Do 5gγ and 6hσ cross in BeLi⁶⁺?

An electron in ℝ³ has H = −½Δ − 4/r_A − 3/r_B in atomic units, with A and B fixed R apart. In ξ = (r_A+r_B)/R and η = (r_B−r_A)/R, the level 5gγ has axial angular momentum m = 4, no node in ξ and no node in η, and 6hσ has m = 0, no node in ξ and 5 nodes in η (the names are those of the united atom). Are their energies E(R) ever equal?

Bounds are rounded outwards (lower ones down, upper ones up). The column "apart by at least" and the percentage come from the printed bounds.

5gγ starts from charge 7's 5g as −49/50 + 0.01901R². At large R, 5gγ becomes A's n = 5 parabolic state with n₁ = 0, n₂ = 0, at −8/25. There it is about −8/25 − 3/R.
6hσ starts from charge 7's 6h as −49/72 − 0.004230R². The levels 1sσ, 2pσ, … differ only in η nodes and never cross. At large R the first 5 go to A's n = 1 to 3 and B's n = 1 to 2, so 6hσ ends at −1/2 on B (in a tie B's state is lower, as it feels the larger neighbour), with n = 3 and parabolic numbers n₁ = 0, n₂ = 2. There it is about −1/2 − 4/R − 12/R².
These series put 5gγ lower at small R and 6hσ lower at large R.

With E = −2p²/R², 2r_Ar_B(H−E) is the sum of X = −∂(ξ²−1)∂ + m²/(ξ²−1) + p²(ξ²−1) − 7Rξ on ξ > 1 and Y = −∂(1−η²)∂ + m²/(1−η²) + p²(1−η²) − Rη on |η| < 1. 5gγ pairs X's lowest eigenvalue α with Y's lowest β, and 6hσ the lowest with the sixth. As α + β grows with p and vanishes at the level, a level is above a trial energy exactly when its α + β > 0 there. On Laguerre and Legendre series, X and Y are diagonal plus a sum of squares. Dropping the squares beyond a cut gives exact floors under α and β, and zeroing the coefficients beyond it gives ceilings.
At R = 3.5 and p = 2.2, 5gγ has α ≤ −26.4 and β ≤ 24.3, so α + β ≤ −2.1; 6hσ has α ≥ −31 and β ≥ 32, so α + β ≥ 1. So 5gγ < −2(2.2/3.5)² < 6hσ.
At R = 5 and p = 3.2, 5gγ has α ≥ −26.1 and β ≥ 28.9, so α + β ≥ 2.8; 6hσ has α ≤ −36.2 and β ≤ 35.3, so α + β ≤ −0.9. So 6hσ < −2(3.2/5)² < 5gγ.
Hence they cross between 3.5 and 5. At 5, cuts at N Laguerre and L Legendre terms give:
N | L | 6hσ | 5gγ | apart by at least | time
2 | 7 | [−1.11, −0.81] | [−0.78, −0.76] | 0.03 | 10 ms
3 | 9 | [−0.871, −0.857] | [−0.767, −0.766] | 0.09 | 10 ms
4 | 9 | [−0.8625, −0.8601] | [−0.7666, −0.7665] | 0.0935 | 10 ms

Bisecting [3.5, 5], with cuts that enclose each level to 1/30 of their difference before rounding:
R | 5gγ | 6hσ | lower | N, L (each the larger of the two levels')
4 | [−0.816, −0.814] | [−0.773, −0.772] | 5gγ | 5, 9
4.5 | [−0.791, −0.790] | [−0.811, −0.810] | 6hσ | 4, 10
4.2 | [−0.806, −0.804] | [−0.787, −0.786] | 5gγ | 5, 9
4.4 | [−0.7951, −0.7950] | [−0.8018, −0.8016] | 6hσ | 5, 10
4.3 | [−0.8000, −0.7999] | [−0.7937, −0.7936] | 5gγ | 5, 10
4.35 | [−0.79747, −0.79745] | [−0.79760, −0.79759] | 6hσ | 5, 11
4.32 | [−0.7990, −0.7989] | [−0.7953, −0.7951] | 5gγ | 5, 10
4.34 | [−0.7980, −0.7979] | [−0.7968, −0.7967] | 5gγ | 5, 10
A crossing lies in [4.34, 4.35], a range of 0.23%. The product RE falls as R grows, by the virial theorem, so the energy there is between 4.35×(−0.79746)/4.34 ≥ −0.7993 and 4.34×(−0.79795)/4.35 ≤ −0.7961, using long cuts for 5gγ's floor at 4.35 and its ceiling at 4.34.

There, uncertified, 5gγ has kinetic energy 0.584, ⟨ξ⟩ = 2.27 and ⟨η⟩ = 0.10 in its eigenfunctions of X and Y, and 6hσ has 1.149, 1.78 and −0.03, so the slopes differ by 0.565/4.34 ≈ 0.13.

Since RE falls, on a stretch [x, y] the difference 5gγ − 6hσ is at least (y × 5gγ's floor at y − x × 6hσ's ceiling at x)/y:
on [7, 10], (7×1.05 − 10×0.6)/10 ≥ 0.135;
on [5.6, 7], (5.6×0.92 − 7×0.69)/7 ≥ 0.0460;
on [5.06, 5.6], (5.06×0.86 − 5.6×0.74)/5.6 ≥ 0.0370;
on [5, 5.06], (5×0.86 − 5.06×0.77)/5.06 ≥ 0.0798.
That excludes a crossing from 5 to 10.